Inner projections for two electrons on a 4-sphere

Two electrons on the surface of a 4-sphere in ℝ⁵ have H = −½(∇₁² + ∇₂²) + V, with V = 2/r along the chord r, for unit radius. For a radius of 2 bohr the energy is E/4 hartree. E is the third level of symmetry ¹Fᵉ, whose states are functions of r times (ζ₁z₂ − ζ₂z₁)(ζ₁² − ζ₂²), with ζ = x + iy.

Bounds are rounded outwards (lower ones down, upper ones up). Gaps come from the printed numbers.

Write the state as f(r) times the free state with orbital momenta 1 and 3. On f, H = 11 + K + V, and means ⟨…⟩ have the weight r⁷(4 − r²)³ on [0, 2]. Here Krᵏ = ¼k(k + 14) rᵏ − k(k + 6) rᵏ⁻², so Kr = −7/r + (15/4)r, Kr² = −16 + 8r², Kr³ = −27r + (51/4)r³ and Kr⁴ = −40r² + 18r⁴. Its levels are 0, 8, 18, 30, 44, … ⟨Krᵏ⟩ = 0 and ⟨r⟩ = 1792/1287 give ⟨r⁻¹⟩ = 320/429, ⟨r²⟩ = 2, ⟨r³⟩ = 7168/2431, ⟨r⁴⟩ = 40/9, ⟨r⁵⟩ = 28672/4199, ⟨r⁶⟩ = 32/3, ⟨r⁷⟩ = 16384/969, ⟨r⁸⟩ = 896/33 and ⟨r⁹⟩ = 327680/7429.

Schwarz's inequality gives V ≥ |g⟩⟨g|/⟨g²/V⟩ for any g. Choosing g = (K − ε)f makes this weaker repulsion solvable: it lifts as many of K's levels above ε as the quadratic form G = ⟨fg⟩ + ⟨g²/V⟩ has negative directions. Try f = 1 − (9/8)r² + (9/32)r⁴, with Kf = 18 − (81/4)r² + (81/16)r⁴ and 1/V = r/2:
⟨f²⟩ = ⟨1 − (9/4)r² + (117/64)r⁴ − (81/128)r⁶ + (81/1024)r⁸⟩ = 1 − 9/2 + 65/8 − 27/4 + 189/88 = 1/44
⟨rf²⟩ = ⟨r − (9/4)r³ + (117/64)r⁵ − (81/128)r⁷ + (81/1024)r⁹⟩ = 1792/1287 − 16128/2431 + 4032/323 − 3456/323 + 25920/7429 = 290560/9561123.
So G = (145280/9561123)(ε − 18)² − (1/44)(ε − 18), negative from 18.000 to 19.496. Hence E − 11 ≥ 19.495.

At ε = 19.739, one of three levels must be lifted:
f = 1 + 0.093006r − 0.79325r² − 0.60017r³ + 0.50127r⁴
g ≈ −0.651042/r − 7.047 + 14.7175r − 10.7388r² + 4.19459r³ − 0.871709r⁴ (used unrounded)
⟨fg⟩ ≈ −0.05491351
⟨g²/V⟩ ≈ 0.05491217.
G ≈ −0.00000134 < 0, so E − 11 ≥ 19.739. Bazley's projection on 3, 4, 8, 16 and 32 of K's eigenfunctions gives 19.598, 19.708, 19.73855, 19.739344 and 19.73935969.

Building f from the first n of 1, r, r², …, with Rayleigh–Ritz in the same, encloses E − 11. Gaps are relative to V's shift of this level, about 1.74.
n | lower | upper | gap | time
6 | 19.73935928 | 19.73935993 | 3.7×10⁻⁵% | 20 ms
8 | 19.73935990340 | 19.73935990346 | 3.4×10⁻⁹% | 30 ms
So 30.73935990340 ≤ E ≤ 30.73935990346.